Is there a gap in a qutrit chain with the moves 01 ↔ 21, 10 ↔ 20 and 11 ↔ 22?

Each site of an infinite chain has the states |0⟩, |1⟩, |2⟩, and H = Σhᵢ, where hᵢ acts on 2 consecutive sites as 3P₁ + P₂ + P₃ + P₄, with orthogonal projectors on
P₁: |01⟩ − 3|21⟩
P₂: |10⟩ − 2|20⟩
P₃: 3|11⟩ − 2|22⟩
P₄: |02⟩
Bound Δ, the infimum of the positive spectrum over all finite defects and domain walls between zero-energy states.

All bounds are rounded outwards (lower ones down, upper ones up). The percentage width comes from the printed bounds, as does the percentage after “at least”, which is rounded down.

Up to period 3, the repeating pattern on which no term acts is 0.

Upper bounds. H maps a finite defect in such patterns only to other shapes and positions of it, and any positive level among these is at least Δ. A search of hundreds of defects for low levels gave this example:
- …000 1 000… reaches more than 1000 shapes. Keeping 3, 10, 40, 200, 1000 of them, always adding the narrowest neighbour (widths up to 2, 3, 4, 6, 7), and minimizing ⟨H²⟩/⟨H⟩, which ignores zero modes, gives Δ ≤ 0.229, 0.177646, 0.177639, 0.177639, 0.177639.

On 3 sites, h₁+h₂ splits the strings on which it acts into connected classes:
001 021: [[3,−9], [−9,37]]/10, characteristic polynomial 10x² − 40x + 3, eigenvalues (20 − √370)/10, (20 + √370)/10
002: 1
010 020 110 120 210 220: [[65,−52,0,0,−117,0], [−52,234,0,0,0,0], [0,0,116,−52,0,−60], [0,0,−52,104,0,0], [−117,0,0,0,377,−52], [0,0,−60,0,−52,144]]/130, eigenvalues 0.0903, 0.308, 0.911, 1.53, …
011 022 112 211 222: [[129,−60,0,−117,0], [−60,170,0,0,0], [0,0,90,0,−60], [−117,0,0,441,−60], [0,0,−60,−60,80]]/130, eigenvalues 0.132, 0.479, 1.09, 1.54, …
012 212: [[3,−9], [−9,27]]/10, eigenvalues 0, 3
100 200: [[1,−2], [−2,4]]/5, eigenvalues 0, 1
101 111 121 122 201 221: [[65,0,−117,0,−52,0], [0,180,0,−60,0,−60], [−117,0,351,0,0,0], [0,−60,0,40,0,0], [−52,0,0,0,143,−117], [0,−60,0,0,−117,391]]/130, eigenvalues 0, 0.129, 0.870, 1.51, 3.02, …
102 202: [[6,−2], [−2,9]]/5, eigenvalues 1, 2

Lower bounds. Let εₘ be the least nonzero level of m consecutive terms with open ends. Terms more than 1 apart commute, so their products are ≥ 0, and ‖h‖ ≤ 3. Squaring the block and adding its translates, as Knabe did, then gives Δ ≥ (mεₘ − 3)/(m − 1), which no length below makes positive. More flexibly, a semidefinite program makes Σᵢⱼhᵢhⱼ/(m − |i − j|) − γΣhᵢ/m + Y⊗1 − 1⊗Y ≥ 0 on the block, where Y acts on the excited states of m − 1 terms, within each class of strings that they connect. Over all translates Y cancels and only distant products are missing, so H² ≥ γH and Δ ≥ γ.
m | largest matrix | εₘ ≥ | in the class of | unknowns in Y | γ | seconds
2 | 6 | 0.0764 | 001 | 4 | fails (≈ −1.0) | 0.01
3 | 37 | 0.00173 | 0011 | 60 | 0.154 | 0.06
4 | 111 | 0.0764 | 00001 | 937 | 0.177638 | 0.5
5 | 333 | 0.0764 | 000001 | – | not run | 0.06

What mattered at m = 4. Each version of that inequality is limited by a worst block state (uncertified), whose products at distance 0, 1, … add up to about the best γ, in units of its energy. With Y = 0 it has ≈0, 35, 50, 15% of its energy on successive terms (averaged over degenerate states), whereas Y forces equal shares.
version | % of its energy in the leading parts of h | products by distance | γ
Y = 0 | P₄: 71, P₁: 29 | 1.585, −1.993, ≈0, ≈0 | none
no products beyond distance 1 | P₄: 44, P₂: 33, P₃: 14, P₁: 9 | 1.1727, −1.1166 | 0.0560
full | P₄: 63, P₂: 27, P₁: 10, the rest: <1 | 1.194, −1.047, 0.030, 0.0001 | 0.177638

So 0.177638 ≤ Δ ≤ 0.177639, a width of under 0.001% of the upper bound. The level ε₅ ≤ 0.0765, with ≈0, ≈0, 38, 50, 12% of its energy on successive terms (averaged over its degenerate states), lies at least 56% below Δ: the ends put it inside the bulk gap.